A particle in a polyiamond of 24 triangles

·· ·· ▲A ·· ▲B ▼C ▲D ▼E ▲F
·· ▲G ▼H ▲I ▼J ▲K ▼L ▲M ··
▲N ▼O ▲P ▼Q ▲R ▼S ·· ·· ··
▼T ▲U ▼V ▲W ▼X ·· ·· ·· ··

These equilateral triangles of side 1 are joined along their common edges. Bound the lowest eigenvalue λ₁ of the continuum −∇² with hard walls. Then enclose the next levels.

Bounds are rounded outwards (lower ones down, upper ones up), and the tabulated levels μ are rounded down. Gaps and ratios come from the printed bounds.

The area is 6√3, so Faber–Krahn gives λ₁ ≥ 1.748. Along the three lattice directions, chord lengths ℓ are at most (4, 4, 3) in I; (4, 3, 3) in G, H, P, Q, R, V, W and X; (3, 3, 3) in O. Each chord costs at least π²/ℓ², |∇ψ|² is 2/3 of the three squared derivatives' sum, and no triangle, listed or not, has a smaller Σ1/ℓ² than the first, so λ₁ ≥ (2π²/3)(1/16 + 1/16 + 1/9) ≥ 1.553.

Crouzeix–Raviart functions are linear on each triangle and match only at edge midpoints. Their lowest level μ obeys μu = 16u − 4s, where s sums u over the other edges of an edge's two triangles. By Collatz–Wielandt, the largest s/u for any positive u on the 28 inner edges bounds μ from below:

edge | u | s | s/u ≤
AH | 32 | 41 + 69 = 110 | 3.438
BC | 19 | 46 + 19 = 65 | 3.422
BJ | 46 | 19 + 77 + 62 = 158 | 3.435
CD | 19 | 19 + 16 + 30 = 65 | 3.422
DE | 16 | 19 + 30 + 5 = 54 | 3.375
DL | 30 | 19 + 16 + 46 + 22 = 103 | 3.434
EF | 5 | 16 | 3.200
GH | 41 | 32 + 40 + 69 = 141 | 3.440
GO | 40 | 41 + 34 + 63 = 138 | 3.450
HI | 69 | 32 + 41 + 77 + 88 = 238 | 3.450
IJ | 77 | 46 + 69 + 88 + 62 = 265 | 3.442
IQ | 88 | 69 + 77 + 83 + 75 = 304 | 3.455
JK | 62 | 46 + 77 + 46 + 45 = 214 | 3.452
KL | 46 | 30 + 62 + 45 + 22 = 159 | 3.457
KS | 45 | 62 + 46 + 47 = 155 | 3.445
LM | 22 | 30 + 46 = 76 | 3.455
NO | 34 | 40 + 14 + 63 = 117 | 3.442
NT | 14 | 34 + 13 = 47 | 3.358
OP | 63 | 40 + 34 + 83 + 61 = 218 | 3.461
PQ | 83 | 88 + 63 + 61 + 75 = 287 | 3.458
PV | 61 | 63 + 83 + 31 + 33 = 210 | 3.443
QR | 75 | 88 + 83 + 47 + 42 = 260 | 3.467
RS | 47 | 45 + 75 + 42 = 162 | 3.447
RX | 42 | 75 + 47 + 22 = 144 | 3.429
TU | 13 | 14 + 31 = 45 | 3.462
UV | 31 | 61 + 13 + 33 = 107 | 3.452
VW | 33 | 61 + 31 + 22 = 114 | 3.455
WX | 22 | 42 + 33 = 75 | 3.410

So μ ≥ 16 − 4×52/15 = 32/15, from QR. Liu's bound 1/λ₁ ≤ 1/μ + (0.1893h)² allows for what such functions miss on triangles of side h. With h = 1 it gives λ₁ ≥ 1.981. From above, take a continuous piecewise linear ψ with these values on the lattice with h = 1/2, where dots lie on the wall:

             ·       ·   ·   ·   ·   ·
           ·   ·   ·   3   3   1   0   ·
         ·   4   ·   6   6   4   ·   ·   ·
       ·   8  11  12  11   6   2   ·
     ·   9  16  18  15   8   ·   ·   ·
   ·   8  15  19  17  10   ·
 ·   5  11  15  15  10   ·
   ·   5   8   9   7   ·
     ·   ·   ·   ·   ·

With Σψ² = 3517 and Σψψ′ = 8911 over neighbouring pairs, λ₁ ≤ 32(10551 − 8911)/(10551 + 8911) ≤ 2.697. On finer meshes, the same two methods give:

h | edges | μ | lower | upper | gap/upper | time
1/2 | 128 | 2.39019 | 2.340 | 2.688 | 13% | 10 ms
1/4 | 544 | 2.4598 | 2.446 | 2.564 | 4.6% | 30 ms
1/8 | 2240 | 2.486 | 2.482 | 2.525 | 1.7% | 60 ms
1/16 | 9088 | 2.496 | 2.495 | 2.512 | 0.68% | 0.9 s (also bounding λ₂ to λ₉)

The finest mesh also proves λ₂ ≥ ρ = 4.49. For a normalized trial state u of energy Λ < ρ and a field σ with div σ = −Λu, let η² = ∫|σ − ∇u|². Lehmann–Goerisch gives 1/λ₁ ≤ 1/Λ + ρη²/(Λ²(ρ − Λ)).

degree | triangles | η² | lower | upper Λ | gap/upper | time
2 | 96 | 0.027 | 2.462 | 2.523 | 2.4% | 20 ms
4 | 96 | 0.0069 | 2.492 | 2.508 | 0.64% | 30 ms
2 | 172, graded | 0.00424 | 2.4976 | 2.50726 | 0.39% | 20 ms
4 | 248, graded | 3.3×10⁻⁵ | 2.503415 | 2.503490 | 0.0030% | 50 ms

With λ₆ ≥ 11.9 and five trial states of degree 4, the matrix form of the same bound gives:

level | Liu, h = 1/16 | lower | upper | upper over λ₁'s
2 | 4.493 | 4.50918 | 4.50937 | 1.80
3 | 6.815 | 6.84071 | 6.84110 | 2.73
4 | 7.395 | 7.41789 | 7.41820 | 2.96
5 | 10.07 | 10.1185 | 10.1200 | 4.04